A donor with three different masses

The masses along x, y and z are 1, 1.25 and 5/3. In effective atomic units H = ½p_x² + 0.4p_y² + 0.3p_z² − 1/r. Enclose E, the lowest level with odd parity under x → −x, even parity under y → −y and odd parity under z → −z, in the 3D continuum.

Bounds are rounded outwards (lower ones down, upper ones up). Gaps and percentages come from the printed numbers.

Lowering every inverse mass to 0.6 leaves a Coulomb level with n = 3, so E ≥ −1/(2·0.6·3²) ≥ −0.09260. The kinetic energy contains 0.3(p_x² + p_y² + p_z²), 0.1(p_x² + p_y²) and 0.1p_x². Each can take part of the charge, as a Coulomb problem in 3, 2 and 1 dimensions with n ≥ 3, 3/2 and 1. Shares in the ratio 5.4 : 0.45 : 0.2 give E ≥ −1/12.1 ≥ −0.08265. From above, the trial function r² e^(−λr) with nℓ, abs(m) = 3d, 1 has ⟨H⟩ = 0.4λ² − (1/3)λ, and λ = 0.42 gives E ≤ −0.06944.

To prove E ≥ ε, show that H − ε has no negative eigenvalue. For a share t of the kinetic energy, write H − ε = [t(p² + λ²)/2 − 1/r] + W. The bracket is diagonal in the Sturmians, which are Coulomb functions with the common exponent λ and ⟨1/r⟩ = 1. Its entries are tλn − 1, with n = radial nodes + ℓ + 1, so only the first few are negative. W is a sum of squares ‖Xψ‖². Projecting each Xψ on a few Sturmians can only lower it, and leaves a finite matrix (Bazley–Fox).

Take t = 0.6, λ = 0.49 and ε = −0.07204, so that W = 0.2p_x² + 0.1p_y² + 0.00001. Drop the last term, which is positive. Let c₁ to c₈ be ψ's coefficients on (nℓ, abs(m)) = (3d, 1), (4d, 1), (5d, 1), (5g, 3), (5g, 1), (6d, 1), (6g, 3), (6g, 1). The bracket is nonnegative on all others, and on these it gives
  −0.118c₁² + 0.176c₂² + 0.47c₃² + 0.47c₄² + 0.47c₅² + 0.764c₆² + 0.764c₇² + 0.764c₈².
Projected on n ≤ 5, the term in p_x² adds
  0.1241(c₁ + (17√6/114)c₂ − 0.1149c₃ − (25√2/76)c₄ + 0.5275c₅ − (2√14/133)c₆ − (5√5/76)c₇ + 0.1668c₈)²
  + 0.1315(c₂ + (9√14/119)c₃ + (√3/102)c₄ − (√21/238)c₅ − (4√21/119)c₆ − (5√30/68)c₇ + 0.4567c₈)²
  + 0.08894(c₃ + (√42/108)c₄ − (√6/36)c₅ + (√6/4)c₆ + (√105/54)c₇ − (√15/18)c₈)²
  + 0.05444(c₄ + (√10/10)c₇)²
  + 0.05444(c₅ + (√10/10)c₈)²
  + 0.04900(c₆)²
  + 0.04900(c₇)²
  + 0.04900(c₈)².
The term in p_y² adds
  0.02042(c₁ + (2√6/15)c₂ − (√21/21)c₃ + √2 c₄ + (√14/7)c₅ − (√14/35)c₆ + (√5/5)c₇ + (√35/35)c₈)²
  + 0.01960(c₂ − (√21/14)c₆ + (√30/4)c₇ + (√210/28)c₈)².
The sum has the diagonal 0.0265, 0.346, 0.572, 0.592, 0.565, 0.852, 0.886, 0.859. Eliminating c₈ down to c₁ gives the pivots 0.859, 0.886, 0.851, 0.564, 0.590, 0.569, 0.334, 0.0074. With no negative pivots, E ≥ −0.07204.

Now every square is projected on n ≤ N + 1 and ℓ ≤ max ℓ + 1. The upper bound is Rayleigh–Ritz's on n ≤ N, with its own λ, and both are checked in interval arithmetic.
N | max ℓ | functions | λ | t | lower | upper | gap/binding | seconds, given λ
3 | 2 | 1 | 0.5 | 0.57 | −0.07130 | −0.0693 | 0.028 | 0.07
4 | 3 | 2 | 0.5 | 0.56 | −0.07112 | −0.0694 | 0.024 | 0.06
5 | 4 | 5 | 0.6 | 0.39 | −0.070653 | −0.070572 | 0.0011 | 0.08
7 | 6 | 14 | 0.6 | 0.39 | −0.0706156 | −0.0706061 | 1.3e-4 | 0.08
9 | 8 | 30 | 0.6 | 0.39 | −0.0706109 | −0.07060938 | 2.2e-5 | 0.09
12 | 11 | 70 | 0.8 | 0.22 | −0.070609580 | −0.070609484 | 1.4e-6 | 0.1
16 | 12 | 154 | 0.8 | 0.22 | −0.0706095101 | −0.0706095016 | 1.2e-7 | 0.2
The binding energy obeys 0.0706095016 ≤ −E ≤ 0.0706095101, and relative gaps use its lower end. The earlier lower bounds fall short of the best upper one by 31% (heaviest mass), 17% (split charge) and 2.0% (the worked projection).

At N = 9 and ε = −0.0706109, W = 0.305p_x² + 0.205p_y² + 0.105p_z² + 0.0004109. Without the term in p_x², the bound is −0.106; without p_y², the bound is −0.0774; without p_z², the bound is −0.083.

Keeping only the lowest angular momenta, at N = 9 and the same λ, with t searched afresh:
max ℓ | its weight in ψ at N = 16 (uncertified) | lower | upper
2 | 0.98308 | −0.07145 | −0.0694
4 | 0.01671 | −0.070622 | −0.070585
6 | 2.1e-4 | −0.0706110 | −0.07060904

The best Ritz function's moments (uncertified), with the first trial's in brackets, are ⟨1/r⟩ ≈ 0.141 (0.140), ⟨x²⟩ ≈ 39.0 (34.0), ⟨y²⟩ ≈ 11.3 (11.3), ⟨z²⟩ ≈ 28.1 (34.0), ⟨p_x²⟩ ≈ 0.0665 (0.0756), ⟨p_y²⟩ ≈ 0.0254 (0.0252) and ⟨p_z²⟩ ≈ 0.0906 (0.0756).

Other levels, bounded the same way:
sector | level | lower | upper | level − E ≥ | ≤
even in x, even in y, even in z | 1 | −0.634746 | −0.634688 | −0.564137 | −0.564078
even in x, even in y, odd in z | 1 | −0.176213 | −0.176195 | −0.105604 | −0.105585
even in x, odd in y, even in z | 1 | −0.157549 | −0.157539 | −0.086940 | −0.086929

The sector's lowest level of H + gp_z² is concave in g, and its slope is the mean ⟨p_z²⟩. So the chords between lower bounds at ±g and E ≤ −0.0706095016 enclose that mean.
g | lower at g | lower at −g | mean ≥ | ≤
0.09 | −0.0636175847 | −0.0805280191 | 0.077 | 0.111
0.009 | −0.0698075368 | −0.0714394299 | 0.0891 | 0.0923
0.0009 | −0.0705280831 | −0.0706912164 | 0.09046 | 0.09080